A bulk donor with Rashba coupling, in a Zeeman field

In effective atomic units, H = ½p² + 0.2(σ_xp_y − σ_yp_x) − 0.2σ_z − 1/r, with Pauli matrices σ. Enclose E, the lowest level with J_z = L_z + σ_z/2 = 1/2 and even parity in z, in the 3D continuum.

Bounds, including intermediate ones, are rounded outwards (lower ones down, upper ones up), and each ε up to which W ≥ 0 is proved is rounded down. Gaps and percentages come from the printed numbers.

Without the attraction, H₀ has the lowest band ½p² − √((0.2p_y)² + (0.2p_x)² + 0.2²). At its minimum the spin lies along the field, and the energy is E₀ = −0.2.

Absorbing the coupling into a matrix gauge field costs at most (0.04 + 0.04)/2, so the diamagnetic inequality gives E ≥ −0.5 − 0.04 − 0.2 = −0.74. Giving 0.43p² to the attraction puts its lowest level in this sector, n = 1, at −0.5/0.86. Then the band of H₀ − 0.43p² starts at −0.2²/0.28 − 0.14·0.2²/0.08 = −149/700. Together, E ≥ −0.7943. From above, the trial function e^(−λr) with nℓ, m, spin = 1s, 0, ↑ has ⟨H⟩ = 0.5λ² − λ − 0.2, and λ = 1 gives E ≤ −0.7.

To prove E ≥ ε, show that H − ε has no negative eigenvalue. For a share t of the kinetic energy, write H − ε = [t(p² + λ²)/2 − 1/r] + W. The bracket is diagonal in the Sturmians, which are Coulomb functions with the common exponent λ and ⟨1/r⟩ = 1. Its entries are tλn − 1, with n = radial nodes + ℓ + 1, so only the first few are negative. If W ≥ 0, then W ≥ WP(PWP)⁻¹PW for any projector P (Aronszajn), and with P on a few Sturmians that leaves a finite matrix. For one function φ, with w = ⟨s, Wφ⟩ on each Sturmian s, the determinant changes sign, so that one negative eigenvalue is lifted, if ⟨φ, Wφ⟩ + Σw²/(tλn − 1) < 0. Sturmians left out of a table have w = 0.

Take t = 0.856, λ = 1.1 and ε = −0.7295. Then the band of H₀ − 0.428p² starts at −0.2²/0.288 − 0.144·0.2²/0.08 ≥ −0.21089. That is at least ε + tλ²/2 = −0.21162, so W ≥ 0. For the single Sturmian φ with nℓ, m, spin = 1s, 0, ↑,
  Wφ = [0.1584/r + 0.1245 + 0.2(σ_xp_y − σ_yp_x) − 0.2σ_z]φ.
The table has each operator's element between s and φ at λ = 1. By scaling, w is their sum with the weights 0.1245/1.1 ≈ 0.113182, 0.2 and −0.2/1.1 ≈ −0.181818, plus 0.1584 for s = φ.
s (nℓ, m, spin) | overlap | σ_xp_y − σ_yp_x | σ_z | w | tλn − 1 | w²/(tλn − 1)
1s, 0, ↑ | 1 | 0 | 1 | 0.089764 | −0.0584 | −0.13797
2s, 0, ↑ | −√2/2 | 0 | −√2/2 | 0.048533 | 0.8832 | 0.0026670
2p, 1, ↓ | 0 | −1 | 0 | −0.20000 | 0.8832 | 0.045290
The last column and ⟨φ, Wφ⟩ = 0.089764 add up to −2.5e-4 < 0. That lifts the bracket's only negative entry, so E ≥ −0.7295.

A mixture φ = Σ c·s does better, at t = 0.72, λ = 1.2 and ε = −0.724. Then the band of H₀ − 0.36p² starts at −0.2. That covers ε + tλ²/2 = −0.2056. With ⟨X⟩ for ⟨s, Xφ⟩ at λ = 1.2,
  w = ⟨s, Wφ⟩ = 0.336·n·c + 0.004⟨1⟩ + 0.2⟨σ_xp_y − σ_yp_x⟩ − 0.2⟨σ_z⟩.
s (nℓ, m, spin) | c | ⟨1⟩ | ⟨σ_xp_y − σ_yp_x⟩ | ⟨σ_z⟩ | w | tλn − 1 | w²/(tλn − 1)
1s, 0, ↑ | 8 | 7.256 | −1.000 | 7.256 | 1.066 | −0.136 | −8.356
2s, 0, ↑ | −1 | −6.381 | 0 | −6.381 | 0.5787 | 0.728 | 0.4600
2p, 1, ↓ | 1 | 1.667 | −8.000 | −1.667 | −0.5879 | 0.728 | 0.4748
3s, 0, ↑ | 0 | 1.0206 | 0.57735 | 1.0206 | −0.08457 | 1.592 | 0.0045
3p, 1, ↓ | 0 | −0.8333 | 1.414 | 0.8333 | 0.1128 | 1.592 | 0.0080
3d, 0, ↑ | 0 | 0 | −0.8165 | 0 | −0.1633 | 1.592 | 0.017
Here Σ cw = 7.361 and the last column sums to −7.392. Their total is negative, so E ≥ −0.724.

Now P takes all Sturmians with n ≤ N. The upper bound is Rayleigh–Ritz's in the same shells, with its own λ, and both are checked in interval arithmetic.
N | functions | λ | t | lower | upper | gap/binding | seconds, given λ
1 | 1 | 1.1 | 0.856 | −0.7294 | −0.700 | 0.056 | 0.01
2 | 3 | 1.1 | 0.85 | −0.723045 | −0.72275 | 5.6e-4 | 0.009
3 | 6 | 1.1 | 0.85 | −0.72300241 | −0.7229984 | 7.7e-6 | 0.009
5 | 15 | 1.1 | 0.85 | −0.72300145624 | −0.72300145567 | 1.1e-9 | 0.009
The binding energy obeys 0.52300145567 ≤ E₀ − E ≤ 0.52300145624, and relative gaps use its lower end. The earlier lower bounds fall short of the best upper one by 3.3% (diamagnetic inequality), 14% (shared kinetic energy), 1.2% (one-function projection) and 0.19% (mixture).

Perturbation theory from −1/2 adds −0.2 at first order, and −0.04 (ℓ = 1) at second order. Its total, −0.7400, is below the best lower bound by 3.3% of the binding energy.

At N = 2 and λ = 1.1, a small t leaves more Sturmians with tλn < 1, and a large t makes W ≥ 0 fail sooner:
t | 1/(tλ) | W ≥ 0 is proved up to ε = | lower
0.09 | 10.1 | −0.2545 | none found
0.2 | 4.55 | −0.3210 | none found
0.5 | 1.82 | −0.5025 | −0.72383
0.85 | 1.07 | −0.7226 | −0.723045
0.92 | 0.988 | −0.8466 | −0.847

The best Ritz function's moments (uncertified), with the first trial's in brackets, are ⟨1/r⟩ ≈ 1.02 (1.00), ⟨r⟩ ≈ 1.47 (1.50), ⟨σ_xp_y − σ_yp_x⟩ ≈ −0.231 (0) and ⟨σ_z⟩ ≈ 0.955 (1.00). The weights of ℓ = 0 and 1 are 0.9770 and 0.0227, with the rest at higher ℓ.

Other levels, bounded the same way:
sector | level | lower | upper | level − E ≥ | ≤
J_z = −1/2, even in z | 1 | −0.41777 | −0.41776 | 0.30523 | 0.30525
J_z = 3/2, even in z | 1 | −0.34108 | −0.34107 | 0.38192 | 0.38194
J_z = −3/2, even in z | 1 | −0.26905 | −0.26904 | 0.45395 | 0.45397

Varying the Zeeman field:
Zeeman field | E₀ | binding at least | at most
0 | −0.02 | 0.51856 | 0.51859
0.1 | −0.1 | 0.52873 | 0.52875
0.2 | −0.2 | 0.52300 | 0.52301
0.4 | −0.4 | 0.51654 | 0.51656
0.8 | −0.8 | 0.51072 | 0.51073
So the binding energy isn't monotonic in it.